Cluster expansion of a lattice gas on the stuffed kagome lattice: how to share the energy among clusters

The infinite stuffed kagome lattice consists of the integer points (x, y), of type A where x and y are both even and B elsewhere, with metric R² = x² + xy + y². Each site has an occupation n = 0 or 1, and H = Σ V nᵢnⱼ + Σ W nᵢnⱼnₖ − Σ μ nᵢ, counting each pair once, with couplings labelled by symmetry class. W₁ acts on every image of the equilateral triangle (0,0), (1,0), (0,1) (3/2 per site). W₂ acts on every image of the equilateral triangle (1,0), (0,1), (1,1) (1/2 per site).

class | R² | example | pairs per site
1 | 1 | (0,0) to (1,0), A–B | 3/2
1′ | 1 | (1,0) to (0,1), B–B | 3/2
2 | 3 | (0,0) to (1,1), A–B | 3/2

Bound the ground-state energy per site, E₀, for (V₁, V₁′, V₂, W₁, W₂, μ) = (3, 3, −2, 1, −2, 8), (5, 5, −1, −2, −2, 3) and (4, 4, 1, 1, 1, 4).

With spatial averages θ = ⟨n⟩, P = ⟨nᵢnⱼ⟩ and T = ⟨nᵢnⱼnₖ⟩, the energy per site is E = (3/2)V₁P₁ + (3/2)V₁′P₁′ + (3/2)V₂P₂ + (3/2)W₁T₁ + (1/2)W₂T₂ − (1/4)μθ_A − (3/4)μθ_B. If a cluster's energy ε averages to E over its symmetry images, then E₀ ≥ min ε. Equal shares divide each coefficient by the number of such terms in the cluster. Optimized shares, from a linear program, move weight between terms that are congruent under the lattice's symmetries. Consistent marginals also allow differences of congruent products that are not in H, which average to zero too. Every bound is checked exactly on all states. The clusters need not be nested, and a site's letter also stands for its value.

sites | cluster | terms in θ_A, θ_B, P₁, P₁′, P₂, T₁, T₂ | states up to symmetry
6 | a (0,0), b (1,0), c (2,0), d (0,1), e (1,1), f (0,2) | 3, 3, 6, 3, 3, 3, 1 | 20
7 | a (1,0), b (2,0), c (0,1), d (1,1), e (2,1), f (0,2), g (1,2) | 2, 5, 6, 6, 4, 4, 2 | 48
9 | a (0,0), b (1,0), c (2,0), d (0,1), e (1,1), f (2,1), g (0,2), k (1,2), l (2,2) | 4, 5, 10, 6, 6, 6, 2 | 168
12 | a (1,−1), b (2,−1), c (0,0), d (1,0), e (2,0), f (−1,1), g (0,1), k (1,1), l (2,1), m (−1,2), o (0,2), p (1,2) | 3, 9, 12, 12, 9, 9, 4 | 752

The 6-site cluster can be checked by hand. The table below lists its states up to symmetry, with their sums of the terms in θ_A, θ_B, P₁, P₁′, P₂, T₁, T₂, and their energies.
For (3, 3, −2, 1, −2, 8), equal shares for (θ_A, θ_B, P₁, P₁′, P₂, T₁, T₂) are (−2/3, −2, 3/4, 3/2, −1, 1/2, −1), which gives ε₁ ≥ −13/3.
For (5, 5, −1, −2, −2, 3), equal shares are (−1/4, −3/4, 5/4, 5/2, −1/2, −1, −1), which gives ε₂ ≥ −3/2.
For (4, 4, 1, 1, 1, 4), equal shares are (−1/3, −1, 1, 2, 1/2, 1/2, 1/2), which gives ε₃ ≥ −1.

abcdef | sums of its terms | 12ε₁ | 4ε₂ | 6ε₃
000000 | 0, 0, 0, 0, 0, 0, 0 | 0 | 0 | 0
000001 | 1, 0, 0, 0, 0, 0, 0 | −8 | −1 | −2
000010 | 0, 1, 0, 0, 0, 0, 0 | −24 | −3 | −6
000011 | 1, 1, 1, 0, 0, 0, 0 | −23 | 1 | −2
000110 | 0, 2, 0, 1, 0, 0, 0 | −30 | 4 | 0
000111 | 1, 2, 2, 1, 0, 1, 0 | −14 | 9 | 13
001001 | 2, 0, 0, 0, 0, 0, 0 | −16 | −2 | −4
001011 | 2, 1, 2, 0, 0, 0, 0 | −22 | 5 | 2
001100 | 1, 1, 0, 0, 1, 0, 0 | −44 | −6 | −5
001101 | 2, 1, 1, 0, 1, 0, 0 | −43 | −2 | −1
001110 | 1, 2, 1, 1, 1, 0, 0 | −41 | 6 | 7
001111 | 2, 2, 3, 1, 1, 1, 0 | −25 | 11 | 20
010110 | 0, 3, 0, 3, 0, 0, 1 | −30 | 17 | 21
010111 | 1, 3, 2, 3, 1, 1, 1 | −26 | 20 | 37
011101 | 2, 2, 2, 1, 2, 0, 0 | −52 | 8 | 14
011111 | 2, 3, 4, 3, 2, 2, 1 | −22 | 23 | 53
101001 | 3, 0, 0, 0, 0, 0, 0 | −24 | −3 | −6
101011 | 3, 1, 2, 0, 1, 0, 0 | −42 | 2 | 3
101111 | 3, 2, 4, 1, 2, 1, 0 | −36 | 13 | 27
111111 | 3, 3, 6, 3, 3, 3, 1 | −18 | 26 | 69

For (3, 3, −2, 1, −2, 8), take vacancies only where x − y ≡ 0 mod 3 (12-site √3×√3 cell). Its moments (θ_A, θ_B, P₁, P₁′, P₂, T₁, T₂) are (2/3, 2/3, 1/3, 1/3, 2/3, 0, 0), so E₀ ≤ −13/3. The table gives a lowest state of each cluster under equal shares, and its lower bounds. Gaps, in brackets, are relative to the ordering energy (a uniformly random configuration’s energy minus this one’s), −39/16 + 13/3 = 91/48. Consistent marginals gain nothing over optimized shares on these clusters. An entry “same” repeats the bound to its left.

sites | lowest state | equal | optimized
6 | 011101 | −13/3 | same
7 | 1110111 | −53/10 (51%) | −13/3
9 | 011101110 | −9/2 (8.8%) | −13/3
12 | 111011001111 | −37/8 (15%) | −13/3

So E₀ = −13/3. On 7 sites equal shares pick 1110111, which, averaged over the cluster's symmetries, gives ⟨d⟩ = 0 but ⟨a⟩ = 1, although these are congruent.

For (5, 5, −1, −2, −2, 3), take particles only where x − y ≡ 0 mod 3 (12-site √3×√3 cell). Its moments are (1/3, 1/3, 0, 0, 1/3, 0, 0), so E₀ ≤ −3/2. Gaps, in brackets, are relative to the ordering energy, 11/8 + 3/2 = 23/8. Consistent marginals gain nothing over optimized shares on these clusters.

sites | lowest state | equal | optimized
6 | 001100 | −3/2 | same
7 | 0110001 | −81/40 (18%) | −3/2
9 | 001100010 | −127/80 (3.0%) | −3/2
12 | 000101001010 | −3/2 | same

So E₀ = −3/2.

For (4, 4, 1, 1, 1, 4), take particles only at (0,1), with periods (2,0), (0,2) (4-site cell). Its moments are (0, 1/3, 0, 0, 0, 0, 0), so E₀ ≤ −1. Gaps, in brackets, are relative to the ordering energy, 13/8 + 1 = 21/8. Consistent marginals gain nothing over optimized shares on these clusters.

sites | lowest state | equal | optimized
6 | 000010 | −1 | same
7 | 0010001 | −6/5 (7.6%) | −1
9 | 000100010 | −6/5 (7.6%) | −1
12 | 000100000101 | −1 | same

So E₀ = −1.

The linear programs for the two largest clusters took 0.07 s on 9 sites and 0.3 s on 12 sites.